Temple's bound with a proved gap for a 13-site piece of the square lattice in the Hubbard model

The sites, with one orbital each, lie on a square grid:

 1   2   3   4   5   6
 7   8       9  10
    11  12  13

The 15 nearest-neighbour bonds are 1–2–3–4–5–6, 7–8, 9–10, 11–12–13, 1–7, 2–8, 4–9, 5–10, 8–11 and 9–13. The Hamiltonian is H = −Σ tᵢⱼhᵢⱼ + U Σ nᵢ↑nᵢ↓, where hᵢⱼ = Σσ (c†ᵢσ cⱼσ + h.c.) hops along a bond. The hopping tᵢⱼ is 0.3 on 3–4, and 1 on the other bonds, with U = 2.

With four electrons and total spin 1, this finite lattice model has 3,003 multiplets, with energies E₀ ≤ E₁ ≤ …. We bound E₀ from both sides, using only products of the Hamiltonian with vectors.

Bounds are rounded outwards: lower ones (including Temple's ρ) down, and upper ones (the mean energies) up. Differences and percentages come from the printed numbers.

Temple's inequality says that a state with mean energy m and variance σ² gives E₀ ≥ m − σ²/(ρ − m), provided that m < ρ ≤ E₁. It follows from ⟨(H − E₀)(H − ρ)⟩ ≥ 0. A Ritz value for E₁ is an upper bound, so it can't serve as ρ. But the repulsion is positive, so no level Eⱼ falls as U grows, and at U = 0 all are known. The one-electron levels are ±2.344, ±2.215, ±1.523, ±0.921, ±0.651, ±0.311 and 0. Listing their occupations from the lowest up, the free triplets begin:

level | occupations | energy
E₀ | 211 | −8.426
E₁ | 121 | −8.297
E₂ | 2101 | −7.824
E₃ | 1201 | −7.695
E₄ | 112 | −7.605
E₅ | 21001 | −7.554

The free E₁ gives ρ = −8.297, but at U = 2 the best trial state has m = −8.0608009, which is above it. So start from E₂ ≥ −7.825 and raise U in steps, with the start and the steps planned from the numerical low spectrum up to the final U. Eⱼ ≥ x means that at most j levels lie below x, so finding i of them in a window under x leaves at most j − i below the window, there and at all larger U. Residuals verify each value to 10⁻⁴ (0.01 s in all, without the planning).

U | known | eigenvalues found below that | conclusion
2 | E₂ ≥ −7.825 | −7.9440 | E₁ ≥ −7.945

So ρ = −7.945 is valid at U = 2. The trial states are Lanczos vectors grown from the free ground triplet, which has Σ⟨nᵢ↑nᵢ↓⟩ = 0.0145 + 0.0371 + 0.0028 + 0.0190 + 0.0283 + 0.0014 + 0.0131 + 0.0386 + 0.0324 + 0.0151 + 0.0154 + 0.0152 + 0.0160 = 0.2489, and so m ≈ −8.426 + 2×0.2489. The tridiagonal matrix begins with −7.93, −1.18, −2.28, −3.17, −2.93 on its diagonal and 0.86, 2.27, 2.28, 2.34 beside it. Lehmann's bound is Temple's for the vector of the same Krylov space that makes it highest. Widths are shares of the 0.133 that m gains in all.

Lanczos steps | m ≥ E₀ | σ² | ρ − m | Temple | width | Lehmann | width
0 | −7.928 | 0.748 | −0.017 | no bound | – | no bound | –
1 | −8.037 | 0.0810 | 0.092 | −8.92 | 664% | −8.84 | 604%
2 | −8.0534 | 0.0165 | 0.1084 | −8.21 | 118% | −8.18 | 95%
3 | −8.057 | 0.00608 | 0.112 | −8.112 | 41% | −8.095 | 29%
4 | −8.059 | 0.00312 | 0.114 | −8.087 | 21% | −8.075 | 12%
6 | −8.0605 | 0.000605 | 0.1155 | −8.0658 | 4.0% | −8.0635 | 2.3%
8 | −8.06070 | 0.000103 | 0.11570 | −8.06160 | 0.68% | −8.06121 | 0.38%
10 | −8.060734 | 0.000037 | 0.115734 | −8.06106 | 0.25% | −8.06087 | 0.10%
12 | −8.060750 | 0.000039 | 0.115750 | −8.06109 | 0.26% | −8.060813 | 0.047%
15 | −8.060784 | 0.000045 | 0.115784 | −8.06118 | 0.30% | −8.060803 | 0.014%
20 | −8.0608009 | 0.0000016 | 0.1158009 | −8.060815 | 0.011% | −8.060802 | 0.00083%

Taking E₀ ≈ −8.0608009, after two steps the upper bound is off by 0.0074 and Temple's by 0.15. The inequality allows the admixed states to sit at ρ, 0.116 above E₀, while their typical excitation energy σ²/(m − E₀) is 0.0165/0.0074 ≈ 2.2. Temple's last bound is −8.060815, and Lehmann's best gives −8.060802 ≤ E₀ ≤ −8.0608009. This triplet is nondegenerate, with the next at least 0.1158009 higher.